Density-matrix bounds for HNAs as the N–H bond stretches, (7e, 6o)

The model geometry is Cs, with these bond lengths in Å: As–N 1.68; N–H 1.03. Angle: H–N–As 119°. From there N–H is set to r = 1.03, 1.2, 1.5, 1.8, 2.1 and 2.6 Å, the pieces moving rigidly. At each point H is the Coulomb Hamiltonian of 7 electrons in the 6 natural orbitals of a ²A′ CASSCF/cc-pVDZ solution, with 17 inner orbitals (13 a′, 4 a″) kept full. This finite model is defined by its integrals in double precision, and its lower bounds say nothing about the continuum.

Orbitals at 1.03 Å (Cs labels; main atomic weights):
1 (a′): σ(N–H); N 2p 43%, N 2s 35%
2 (a′): σ(N–H); N 2p 66%, H 1s 23%
3 (a″): π(As–N); N 2p 58%, As 4p 41%
4 (a′): in-plane π*(As–N); As 4p 83%, N 2p 12%
5 (a″): π*(As–N); As 4p 57%, N 2p 42%
6 (a′): σ*(N–H); H 1s 58%, N 2p 29%

E(r) is H's lowest doublet eigenvalue, in millihartree (mEh) from −2289.134 hartree. The correlation energy will mean its depth below Φ, the high-spin determinant of these orbitals with most weight in that state. How do the lower bounds hold up along this path, and what do they prove about its shape?

Energy bounds are rounded outwards (lower ones down, upper ones up). The gaps and percentages that follow come from the printed numbers.

⟨H⟩ is linear in the one- and two-electron density matrices (the moments), so its minimum under conditions that every state obeys is a lower bound, here certified in interval arithmetic. The minimizing moments are called the optimum. With annihilators a, occupations n = a†a and their total N, ⟨B†B⟩ ≥ 0 for any linear combination B of monomials aa (D), a†a† (Q) or a†a (G). For aaa (T1) or a†aa (T2), the three-electron terms cancel in ⟨B†B + BB†⟩ ≥ 0. With S_z = S = 1/2, the sum rules are ⟨X(N↑ − 4)⟩ = ⟨X(N↓ − 3)⟩ = ⟨XS₊⟩ = 0 for X = 1 or a†a.

Full CI gives the trial state Ψ (²A′), which is numerically exact, so the gaps below are the lower bounds' own slack.
r | natural occupations | weight of Φ | correlation energy | E ≤
1.03 Å | 1.98 1.97 1.87 1.02 0.13 0.02 | 0.92 | 75.0 | −74.979
1.2 Å | 1.98 1.96 1.87 1.02 0.13 0.04 | 0.91 | 82.5 | −61.295
1.5 Å | 1.99 1.90 1.87 1.01 0.14 0.10 | 0.87 | 105 | −16.731
1.8 Å | 1.99 1.86 1.85 1.00 0.15 0.14 | 0.84 | 120 | −0.646
2.1 Å | 1.99 1.86 1.86 1.00 0.14 0.14 | 0.86 | 115 | −5.796
2.6 Å | 1.99 1.86 1.86 1.00 0.14 0.14 | 0.86 | 114 | −11.213

Lower bounds, with each gap as a share of the correlation energy:
r | DQ | DQG | DQG+T1 | DQG+T1+T2
1.03 Å | −277 (269%) | −80.14 (6.9%) | −76.732 (2.3%) | −75.130 (0.20%)
1.2 Å | −312 (304%) | −67.42 (7.4%) | −63.59 (2.8%) | −61.568 (0.33%)
1.5 Å | −346 (314%) | −25.30 (8.2%) | −20.57 (3.7%) | −17.471 (0.70%)
1.8 Å | −323 (269%) | −10.22 (8.0%) | −5.91 (4.4%) | −2.176 (1.3%)
2.1 Å | −320 (273%) | −13.52 (6.7%) | −10.11 (3.8%) | −7.495 (1.5%)
2.6 Å | −318 (269%) | −17.73 (5.7%) | −15.00 (3.3%) | −12.954 (1.5%)
mean seconds | 0.07 | 0.1 | 0.3 | 1.7

Next is the DQG optimum, uncertified. An eigenvalue is the least value of a condition's mean square over B with coefficients of norm 1 (– if above −10⁻⁵).
r | DQG gap | largest difference from Ψ's occupations | T1 eigenvalue | T2 eigenvalue | gap closed by T1
1.03 Å | 5.161 | 0.012 | −0.0057 | −0.0074 | 66%
1.2 Å | 6.125 | 0.015 | −0.0068 | −0.010 | 63%
1.5 Å | 8.569 | 0.022 | −0.013 | −0.019 | 55%
1.8 Å | 9.574 | 0.018 | −0.012 | −0.018 | 45%
2.1 Å | 7.724 | 0.016 | −0.0085 | −0.015 | 44%
2.6 Å | 6.517 | 0.015 | −0.0080 | −0.014 | 42%

At 1.03 Å, Ψ has the leading weights |222100⟩ 0.915, |220120⟩ 0.050, |211210⟩ 0.0089 (digits are occupations of that point's natural orbitals, in order). The DQG optimum violates T1, for example on orbitals 1, 2 [σ(N–H)] and 6 [σ*(N–H)]. Take B₁ = a₆↑a₂↓a₂↑ and B₂ = a₆↑a₂↓a₁↑ (braces are anticommutators).
rounded mean of | Ψ | DQG
{B₁†, B₁} = n₂↑n₂↓n₆↑ + (1−n₂↑)(1−n₂↓)(1−n₆↑) = 1 − n₂↑ − n₂↓ − n₆↑ + n₂↑n₂↓ + n₂↑n₆↑ + n₂↓n₆↑ | 0.0021 | 0.0007
{B₂†, B₂} = n₁↑n₂↓n₆↑ + (1−n₁↑)(1−n₂↓)(1−n₆↑) | 0.0030 | 0.0003
{B₁†, B₂} = [n₂↓n₆↑ − (1−n₂↓)(1−n₆↑)]a†₂↑a₁↑ = −(1 − n₂↓ − n₆↑)a†₂↑a₁↑ | 0.0021 | 0.0025
In the last column the cross term's size exceeds the Cauchy–Schwarz limit √(0.0007×0.0003) = 0.0005. For B = B₁ − B₂, ⟨B†B + BB†⟩ = 0.0007 + 0.0003 − 2×0.0025 = −0.0040, against 0.0009 in Ψ. Alone, this 2×2 block gives E ≥ −79.98, closing 3.1% of the gap.

That optimum also violates T2, for example on orbitals 2 [σ(N–H)], 3 [π(As–N)], 4 [in-plane π*(As–N)], 5 [π*(As–N)] and 6 [σ*(N–H)]. Take B₁ = a†₅↑a₆↑a₄↓ and B₂ = a†₃↑a₆↑a₂↓.
rounded mean of | Ψ | DQG
{B₁†, B₁} = n₄↓(1−n₅↑)n₆↑ + (1−n₄↓)n₅↑(1−n₆↑) = n₅↑ − n₄↓n₅↑ + n₄↓n₆↑ − n₅↑n₆↑ | 0.0541 | 0.0602
{B₂†, B₂} = n₂↓(1−n₃↑)n₆↑ + (1−n₂↓)n₃↑(1−n₆↑) | 0.0047 | 0.0032
{B₁†, B₂} = [n₆↑ + (1−n₆↑)]a†₃↑a†₄↓a₅↑a₂↓ = a†₃↑a†₄↓a₅↑a₂↓ | 0.0129 | 0.0174
In the last column the cross term's size exceeds the Cauchy–Schwarz limit √(0.0602×0.0032) = 0.0139. For B = B₁ − 3B₂, ⟨B†B + BB†⟩ = 0.0602 + 9×0.0032 − 6×0.0174 = −0.0154, against 0.0190 in Ψ. Alone, this 2×2 block gains next to nothing.

At 1.8 Å, where the DQG gap is largest in mEh, Ψ has the leading weights |222100⟩ 0.841, |202102⟩ 0.040, |221110⟩ 0.034. The DQG optimum violates T2, for example on orbitals 2 [π(As–N)], 3 [in-plane π(As–N)] and 6 [π*(As–N)]. Take B₁ = a†₃↑a₆↑a₂↓ and B₂ = a†₃↓a₆↓a₂↓.
rounded mean of | Ψ | DQG
{B₁†, B₁} = n₂↓(1−n₃↑)n₆↑ + (1−n₂↓)n₃↑(1−n₆↑) = n₃↑ − n₂↓n₃↑ + n₂↓n₆↑ − n₃↑n₆↑ | 0.008 | 0.005
{B₂†, B₂} = n₂↓(1−n₃↓)n₆↓ + (1−n₂↓)n₃↓(1−n₆↓) | 0.009 | 0.004
{B₁†, B₂} = −[n₂↓ + (1−n₂↓)]a†₃↓a†₆↑a₆↓a₃↑ = −a†₃↓a†₆↑a₆↓a₃↑ | −0.005 | −0.012
In the last column the cross term's size exceeds the Cauchy–Schwarz limit √(0.005×0.004) = 0.004. For B = B₁ + B₂, ⟨B†B + BB†⟩ = 0.005 + 0.004 − 2×0.012 = −0.015, against 0.007 in Ψ. Alone, this 2×2 block gives E ≥ −10.04, closing 1.9% of the gap.

That optimum also violates T1, for example on orbitals 2 [π(As–N)], 5 [in-plane π*(As–N)] and 6 [π*(As–N)]. Take B₁ = a₆↓a₅↓a₂↑ and B₂ = a₆↓a₅↑a₂↓.
rounded mean of | Ψ | DQG
{B₁†, B₁} = n₂↑n₅↓n₆↓ + (1−n₂↑)(1−n₅↓)(1−n₆↓) = 1 − n₂↑ − n₅↓ − n₆↓ + n₂↑n₅↓ + n₂↑n₆↓ + n₅↓n₆↓ | 0.007 | 0.005
{B₂†, B₂} = n₂↓n₅↑n₆↓ + (1−n₂↓)(1−n₅↑)(1−n₆↓) | 0.008 | 0.005
{B₁†, B₂} = [n₆↓ + (1−n₆↓)]a†₂↑a†₅↓a₅↑a₂↓ = a†₂↑a†₅↓a₅↑a₂↓ | 0.006 | 0.011
In the last column the cross term's size exceeds the Cauchy–Schwarz limit √(0.005×0.005) = 0.005. For B = B₁ − B₂, ⟨B†B + BB†⟩ = 0.005 + 0.005 − 2×0.011 = −0.012, against 0.003 in Ψ. Alone, this 2×2 block gives E ≥ −10.11, closing 1.1% of the gap.

At 2.6 Å, Ψ has the leading weights |222100⟩ 0.864, |220102⟩ 0.040, |202120⟩ 0.040. The DQG optimum violates T2, for example on orbitals 3 [π(As–N)], 5 [in-plane π*(As–N)] and 6 [π*(As–N)]. Take B₁ = a†₅↓a₆↓a₃↓ and B₂ = a†₅↑a₆↓a₃↑.
rounded mean of | Ψ | DQG
{B₁†, B₁} = n₃↓(1−n₅↓)n₆↓ + (1−n₃↓)n₅↓(1−n₆↓) = n₅↓ − n₃↓n₅↓ + n₃↓n₆↓ − n₅↓n₆↓ | 0.011 | 0.007
{B₂†, B₂} = n₃↑(1−n₅↑)n₆↓ + (1−n₃↑)n₅↑(1−n₆↓) | 0.009 | 0.003
{B₁†, B₂} = −[n₆↓ + (1−n₆↓)]a†₃↓a†₅↑a₅↓a₃↑ = −a†₃↓a†₅↑a₅↓a₃↑ | −0.007 | −0.011
In the last column the cross term's size exceeds the Cauchy–Schwarz limit √(0.007×0.003) = 0.005. For B = B₁ + B₂, ⟨B†B + BB†⟩ = 0.007 + 0.003 − 2×0.011 = −0.012, against 0.006 in Ψ. Alone, this 2×2 block, the better of two tried, gives E ≥ −17.62, closing 1.7% of the gap.

One point's lower bound and another's upper bound enclose E(2.6 Å) − E(1.03 Å), which the trial energies put at 63.766.
conditions | at least | at most | width over that
DQG | −17.73 − (−74.979) = 57.249 | −11.213 − (−80.14) = 68.927 | 18%
DQG+T1 | −15.00 − (−74.979) = 59.979 | −11.213 − (−76.732) = 65.519 | 8.7%
DQG+T1+T2 | −12.954 − (−74.979) = 62.025 | −11.213 − (−75.130) = 63.917 | 3.0%
DQG proves that 1.03 Å is the lowest of these points in this orbital space, whereas DQ cannot rule out 1.2 Å, 1.5 Å, 1.8 Å, 2.1 Å or 2.6 Å.